Sturmian bounds for HeH₁₆¹⁷⁺ as a capped octagonal antiprism

Nuclei 1–8 (charge 1) are at height z = 0.2, 0.65 from the z axis, at azimuths 0°, 45°, …, 315°; nuclei 9–16 (charge 1) are at height z = −0.2, 0.65 from the z axis, at azimuths 22.5°, 67.5°, …, 337.5°; nucleus 17 (charge 2) is at (0,0,0.6). They are held fixed. An electron in ℝ³, at distances r₁, …, r₁₇ from them, has H = −½Δ − 1/r₁ − … − 1/r₁₆ − 2/r₁₇ in atomic units. We enclose its ground energy E.

Certified bounds are rounded outwards (lower ones down, upper ones up), and the ratios Mv/v up for E's lower bound and down for its upper one. Gaps and percentages of −E come from the printed bounds.

The point group C₈v makes the sites within {1–8} and {9–16} equivalent. The table gives the distances Rᵢⱼ, the potential of the other charges Zⱼ, and ⟨H⟩ (rounded up) in each nucleus's own 1s orbital. Distances, overlaps and matrices are shown rounded, but used unrounded.
site | to 1–8 | to 9–16 | to 17 | Σ Zⱼ/Rᵢⱼ | 1s energy
1 | 0.497 (×2), 0.919 (×2), 1.20 (×2), 1.3 | 0.474 (×2), 0.826 (×2), 1.15 (×2), 1.34 (×2) | 0.763 | 21.1 | −13.3
9 | 0.474 (×2), 0.826 (×2), 1.15 (×2), 1.34 (×2) | 0.497 (×2), 0.919 (×2), 1.20 (×2), 1.3 | 1.03 | 20.4 | −13.2
17 | 0.763 (×8) | 1.03 (×8) | – | 18.2 | −18.6
Site 17 gives E ≤ −18.6, and merging all 18 units of charge gives E ≥ −162.

In the inner product of −½Δ + k²/2, k/rᵢ = Σₙ Pᵢₙ/n, where Pᵢₙ projects on the n² Sturmians of shell n about site i (hydrogen orbitals, all with exponent k). So H ≥ −k²/2 exactly when K = Σ ZᵢPᵢₙ/n is at most k (Birman–Schwinger). Past shell N, replacing 1/n by 1/(N+1) raises K and gives a lower bound on E, while replacing it by 0 gives an upper bound. As Σₙ Pᵢₙ = 1, either leaves a finite matrix.

For N = 1, K ≤ 9 + ½Σ ZᵢPᵢ₁, and that sum's nonzero eigenvalues are those of Mᵢⱼ = S(Rᵢⱼ)Zⱼ, with the overlap S(R) = (1+kR)e^(−kR). For a positive v, the top one lies between the least and greatest (Mv)ᵢ/vᵢ (Collatz–Wielandt). At k = 10.1, S(0.474) = 0.048, S(0.497) = 0.040, S(0.763) = 0.0039, S(0.826) = 0.0022, S(0.919) = 0.00096 and the rest are under 0.0005. Here are M, with its columns summed over equivalent sites, and a v:
M | 1–8 | 9–16 | 17 | v | Mv/v
1 | 1.081 | 0.101 | 0.008 | 1 | 1.191
9 | 0.101 | 1.081 | 0.001 | 1 | 1.184
17 | 0.031 | 0.003 | 2 | 1 | 2.035
So K ≤ 9 + 2.035/2 ≤ 10.1, and E ≥ −51.005.
For the upper bound, K ≥ Σ ZᵢPᵢ₁. At k = 3.9, S(0.474) = 0.449, S(0.497) = 0.422, S(0.763) = 0.203, S(0.826) = 0.169, S(0.919) = 0.127, S(1.03) = 0.090, S(1.15) = 0.061, S(1.20) = 0.053, S(1.3) = 0.038 and S(1.34) = 0.034. Here are M, with its columns summed over equivalent sites, and a v:
M | 1–8 | 9–16 | 17 | v | Mv/v
1 | 2.242 | 1.426 | 0.405 | 6 | 3.903
9 | 1.426 | 2.242 | 0.180 | 5 | 4.205
17 | 1.621 | 0.721 | 2 | 7 | 3.904
So K reaches 3.903 ≥ 3.9, and E ≤ −7.605.

More shells, with k tuned, give these bounds in interval arithmetic. Only functions invariant under C₈v are needed, as the ground state is positive.
N | functions | tail 18/(N+1) | lower | upper | gap/(−E) | time
1 | 3 | 9 | −50.1 | −7.7 | 186% | 70 ms
2 | 11 | 6 | −27.7 | −13.5 | 62% | 70 ms
3 | 26 | 9/2 | −23.7 | −18.4 | 23% | 40 ms
4 | 50 | 18/5 | −23.0 | −21.4 | 7.0% | 50 ms
6 | 133 | 18/7 | −22.806 | −22.707 | 0.43% | 80 ms
8 | 276 | 2 | −22.790 | −22.761 | 0.13% | 0.2 s
12 | 816 | 18/13 | −22.7838 | −22.7766 | 0.032% | 1.5 s
16 | 1804 | 18/17 | −22.7823 | −22.7788 | 0.015% | 8.5 s
From N = 8 to 16 the gap falls like N^−3.1. The upper bound passes site 17's −18.6 by N = 4. An uncertified Ritz calculation in 555 Gaussians gives −22.7781, a weaker upper bound.

A cut only misprices the weight beyond it. Here, uncertified, are the N = 16 trial state's weights ⟨Pᵢₙ⟩ in percent, the Gaussians' ⟨1/rᵢ⟩ = −∂E/∂Zᵢ, and the same derivative of the N = 2 lower bound.
site | n=1 | 2 | 3 | 4 | 5 | n>5 | ⟨1/rᵢ⟩ | at N=2
1 | 7.3 | 23.0 | 32.2 | 24.2 | 10.0 | 3.3 | 1.48 | 2.36
9 | 5.2 | 18.7 | 30.6 | 27.6 | 13.8 | 4.1 | 1.36 | 2.27
17 | 12.8 | 29.5 | 35.7 | 18.5 | 2.7 | 0.8 | 1.74 | 4.37
So ⟨−½Δ⟩ ≈ −22.78 + 8×1.48 + 8×1.36 + 2×1.74 ≈ 3.4. Cutting only some sites from 12 shells to 2 drops the lower bound from −22.79 to −24.69 for {9–16} (8.3% of −E), −24.24 for {1–8} (6.4%) and −22.97 for {17} (0.79%).

Multiplying every length by t, at N = 12, with the nuclear repulsion U ≥ 184.5/t:
t | E | gap/(−E) | E + U at least
0.25 | [−65.0375, −65.0319] | 0.0086% | 672
0.5 | [−39.9061, −39.9002] | 0.015% | 329
0.75 | [−28.9546, −28.9482] | 0.022% | 217
1 | [−22.7838, −22.7766] | 0.032% | 161
1.25 | [−18.8117, −18.8034] | 0.044% | 128
1.5 | [−16.0366, −16.0270] | 0.060% | 106
2 | [−12.411, −12.396] | 0.12% | 79.8
E rises with t (Lieb–Simon), so each row's lower bound holds out to the next, starting from −162 at t = 0. That keeps E + U above He⁺'s −2 for all t ≤ 2.